Ising model on the square-hexagon-dodecagon lattice, with J₁, J₁′, J₂ and Y

The infinite square-hexagon-dodecagon lattice has sites (1,−4), (3,−4), (4,−3), (4,−1), (−4,1), (3,1), (4,2), (−4,3), (1,3), (−3,4), (−1,4), (2,4), repeated with periods (5,5) and (−5,10), with metric R² = x² + xy + y². Each site has a spin σ = ±1, and H = Σ J σᵢσⱼ + Σ Y σᵢσⱼσₖσₗ, counting each pair once, with couplings labelled by symmetry class. Y acts on every image of the rectangle (3,1), (4,2), (1,3), (2,4) (1/4 per site).

class | R² | example | pairs per site
1 | 3 | (3,1) to (4,2) | 1/2
1′ | 3 | (4,−1) to (3,1) | 1/2
2 | 4 | (3,1) to (1,3) | 1/2

Bound the ground-state energy per site, E₀, for (J₁, J₁′, J₂, Y) = (−10, 11, 5, 2), (12, −13, 10, 3) and (5, −2, 3, 1).

With spatial averages C = ⟨σᵢσⱼ⟩ and U = ⟨σᵢσⱼσₖσₗ⟩, the energy per site is E = (1/2)J₁C₁ + (1/2)J₁′C₁′ + (1/2)J₂C₂ + (1/4)YU. An inequality that holds in every state of a small cluster can be averaged over all the cluster's symmetry images. That makes it a linear constraint on these moments in any configuration, periodic or not. Below, a, b, c, … are the values on a cluster's sites, in order, and brackets give the classes of their pairs. Each step adds a constraint that the last optimum violates, and minimizes E again. The steps were picked from a wider search, with the final certificate known.

For (−10, 11, 5, 2), E = −5C₁ + (11/2)C₁′ + (5/2)C₂ + (1/2)U. Term by term, E ≥ −27/2 at the moments (C₁, C₁′, C₂, U) = (1, −1, −1, −1).
On the rectangle a (3,1), b (4,2), c (1,3), d (2,4), add these lines, whose means follow the arrows:
  ac + bd → 2C₂
  abcd → U
Over 2⁴ states the least sum is −1, so L₁ = 1 + 2C₂ + U ≥ 0. It was −2 at the last optimum; now linear programming gives E ≥ −25/2 at (1, −1, −1, 1).
On the 5-site cluster a (4,−1), b (7,−1), c (3,1), d (6,1), e (4,2), add:
  −bd − 2ce → −3C₁
  2de + ac → 3C₁′
  ab − cd → 0, in a further class 4, with R² = 9
Over 2⁵ states the least sum is −4, so L₂ = 4 − 3C₁ + 3C₁′ ≥ 0. It was −2; now E ≥ −55/6 at (1/3, −1, −1, 1).
The certificate is E + 55/6 = (1/2)L₁ + (5/3)L₂ + (1/2)(1 + C₁′) + (3/2)(1 + C₂), in which no term is negative. From above, a search of periodic cells suggests σ = −1 only at (2,−11), (1,−7), (4,−6), (4,−1), (−12,1), (8,1), (−6,2), (4,2), (1,3), (−3,4), (1,6), (1,11), with periods (5,5), (15,−15) (24-site cell). Per cell 4 of 12, 12 of 12 and 12 of 12 pairs are antiparallel, which matches the optimum, so E₀ = −55/6.
Relative to the ordering energy (a uniformly random configuration’s energy minus this one’s), 55/6, the gap went 47%, 36%, 0, and dropping one constraint reopens it to 11% (L₁) or 36% (L₂). For general couplings the multipliers are Y/4 on L₁, −J₁/6 on L₂, (J₁ + J₁′)/2 on (1 + C₁′) and (J₂ − Y)/2 on (1 + C₂). Varying J₂ alone, the proof holds for J₂ ≥ 2.

For (12, −13, 10, 3), E = 6C₁ − (13/2)C₁′ + 5C₂ + (3/4)U. With L₁ and L₂, E ≥ −67/4 at (−1, 1, −1, 1).
On the sites of L₂, add:
  2ce + bd → 3C₁
  −ac − 2de → −3C₁′
  ab − cd → 0, in class 4
Over 2⁵ states the least sum is −4, so L₃ = 4 + 3C₁ − 3C₁′ ≥ 0. It was −2; now E ≥ −51/4 at (−1/3, 1, −1, 1).
The certificate is E + 51/4 = (3/4)L₁ + 2L₃ + (1/2)(1 − C₁′) + (7/2)(1 + C₂). Take σ = −1 only where x − y ≡ 2, 5, 10, 13, 22, 23 mod 30 (24-site cell). Per cell 8 of 12, 0 of 12 and 12 of 12 pairs are antiparallel, which matches the optimum, so E₀ = −51/4.
Relative to the ordering energy, 51/4, the gap went 31%, 0, and dropping one constraint reopens it to 12% (L₁) or 31% (L₃). As U = 1 + L₁ − 2(1 + C₂), and U ≤ 1 always, any configuration within ε of E₀ has 1 − (4/7)ε ≤ U ≤ 1.

For (5, −2, 3, 1), E = (5/2)C₁ − C₁′ + (3/2)C₂ + (1/4)U. With L₁ to L₃, E ≥ −49/12 at (−1, 1/3, −1, 1).
The certificate is E + 49/12 = (1/4)L₁ + (1/3)L₃ + (3/2)(1 + C₁) + (1 + C₂). Take σ = −1 only at (4,−1), (3,1), (8,1), (−3,4), (2,4), (1,6), with periods (5,5), (−5,10) (12-site cell). Per cell 6 of 6, 2 of 6 and 6 of 6 pairs are antiparallel, which matches the optimum, so E₀ = −49/12.
Relative to the ordering energy, 49/12, dropping one constraint reopens the gap to 12% (L₁) or 16% (L₃). For general couplings the multipliers are Y/4 on L₁, −J₁′/6 on L₃, (J₁ + J₁′)/2 on (1 + C₁) and (J₂ − Y)/2 on (1 + C₂). Varying J₂ alone, the proof holds for J₂ ≥ 1.

The searches whose results were kept took 0.04 s, with candidate clusters and inequalities already listed.